A moment hierarchy for spins 1 on a cuboctahedron with capped squares

All 18 sites have spin s = 1. H = Σ J Sᵢ·Sⱼ over 48 bonds:
J = 1 on the path 1–2–…–18, 1–6, 1–13, 1–17, 2–4, 2–6, 2–16, 2–17, 3–9, 3–16, 4–6, 4–8, 4–9, 5–7, 5–8, 6–13, 7–11, 7–12, 7–13, 8–10, 8–11, 9–15, 9–16, 10–15, 11–14, 11–15, 12–14, 13–17, 14–17, 14–18, 15–18, 16–18
It has 3.9×10⁸ states and 48 site symmetries. Enclose its ground-state energy E₀.

Bounds are rounded outwards (lower ones down, upper ones up). Gaps and percentages come from the printed bounds.

Luttinger–Tisza. As a matrix, J + diag(μ) ⪰ 0 for μ = 2 on {1,3,5,10,12,18} and 3 on {2,4,6,7,8,9,11,13…17}. Then H + ½Σ μSᵢ² is a sum of squares, and E₀ ≥ −½Σ μ s(s+1) = −½(6×2×2 + 12×3×2) ≥ −48.000. With s² instead, unentangled states have ⟨H⟩ ≥ −24.000.

Or split H into solvable pieces and their symmetry images, and add up the minima. S(A) sums the spins on the sites A:
  0.25 S(1,2,6)² ≥ 0 [24 images]
  0.25 S(2,4,6)² ≥ 0 [8 images]
Pairs in several pieces get their full J: 2×0.5 = 1 on 1–2, 2–4 (and pairs equivalent by symmetry). Subtract the squares' s(s+1) terms, 24×2 = 48. So E₀ ≥ −48.

From above, couple spins of sizes a and b to c (a ⊗ b → c), step by step. In a coupled state Sᵢ acts as gᵢS(A) (projection theorem), with g = 1 at first. Joining A to B adds the energy K times the product S(A)·S(B), where K = Σ J gᵢgⱼ over the bonds between them:
  Align S(1,4,7,10,14,16) to 6: g = 1/6.
  Align S(2,5,9,11,13,18) to 6: g = 1/6.
  Align S(3,6,8,12,15,17) to 6: g = 1/6.
  S(1,4,7,10,14,16) with S(2,5,9,11,13,18), 6 ⊗ 6 → 6: product (42 − 42 − 42)/2 = −21, K = 16×1×(1/6)×(1/6) = 4/9, energy −28/3; g scales by 1/2 and 1/2.
  S(1,2,4,5,7,9,10,11,13,14,16,18) with S(3,6,8,12,15,17), 6 ⊗ 6 → 0: product (0 − 42 − 42)/2 = −42, K = 32×1×(1/12)×(1/6) = 4/9, energy −56/3.
So E₀ ≤ −28/3 − 56/3 = −28, with S = 0.

Matrix-product states of spin 0 keeping 10, 30, 100 and 300 multiplets (20 s) certify E₀ ≤ −28.774, −30.365, −30.801 and −30.859. From below, minimize ⟨H⟩ over moments that obey ⟨O†O⟩ ≥ 0 for O in a growing span of operators, and two commutator conditions that any ground state meets. Quadratics are Sᵢ·Sⱼ, Sᵢ×Sⱼ and the symmetric traceless tensors SᵢᵃSⱼᵇ (also with i = j). Gaps are relative to the best trial energy, −30.859:
  the identity and the 18 spins, which is Luttinger–Tisza with the best μ (9 moments, <0.1 s): E₀ ≥ −48.000, gap 56%
  + quadratics on the 48 bonds (122 moments, 0.1 s): E₀ ≥ −33.158, gap 7.5%
  + quadratics on 120 pairs within distance 2 (324 moments, 0.5 s): E₀ ≥ −31.974, gap 3.6%
  + quadratics on all 153 pairs (339 moments, 0.8 s): E₀ ≥ −31.848, gap 3.2%
  + ⟨[H, Sᵢ·Sⱼ×Sₖ]⟩ = 0 (339 moments, 0.6 s): no gain at this precision
  + ⟨[O†, [H, O]]⟩ ≥ 0 (339 moments, 2 s): E₀ ≥ −31.730, gap 2.8%
  + Sᵢ(Sⱼ·Sₖ) and Sᵢ·Sⱼ×Sₖ on connected sites (3301 moments, 32 s): E₀ ≥ −31.172, gap 1.0%
So −1.7318 ≤ E₀/18 ≤ −1.7143. Entanglement gains at least −24 + 30.859 = 6.859, and the enclosure's width, 0.313, is 4.6% of that.

The quadratics gain 16.152 in reaching −31.848. That bound falls to −33.482 (10% of the gain lost) without Sᵢ·Sⱼ, falls to −39.943 (50% of the gain lost) without Sᵢ×Sⱼ and barely changes without the tensors.

Uncertified mean ⟨Sᵢ·Sⱼ⟩ in the last relaxation (trial state in brackets), for 147 of the 153 pairs:
  distance 1: −0.691 (−0.680) on 24 pairs like 1–2, −0.608 (−0.606) on 24 pairs like 2–4
  distance 2: −0.417 (−0.440) on 12 pairs like 1–3, 0.838 (0.851) on 24 pairs like 1–4, −0.363 (−0.384) on 24 pairs like 2–7, 0.859 (0.865) on 12 pairs like 2–9
  distance 3: −0.425 (−0.427) on 24 pairs like 1–8
  distance 4: 0.780 (0.786) on 3 pairs like 1–10
The pieces' gap of 56% arises as the trial state's unrounded correlations give 0.25 S(1,2,6)² ≈ 0.52 against 0 and 0.25 S(2,4,6)² ≈ 0.59 against 0.

With ⟨H⟩ at most the trial energy, quadratics and commutators certify that in any ground state ⟨Sᵢ·Sⱼ⟩, averaged over the 24 pairs like 2–4, is in [−0.685, −0.491], out of [−2, 1]. Likewise S(S+1) ≤ 5.7, so the total spin is at most 1.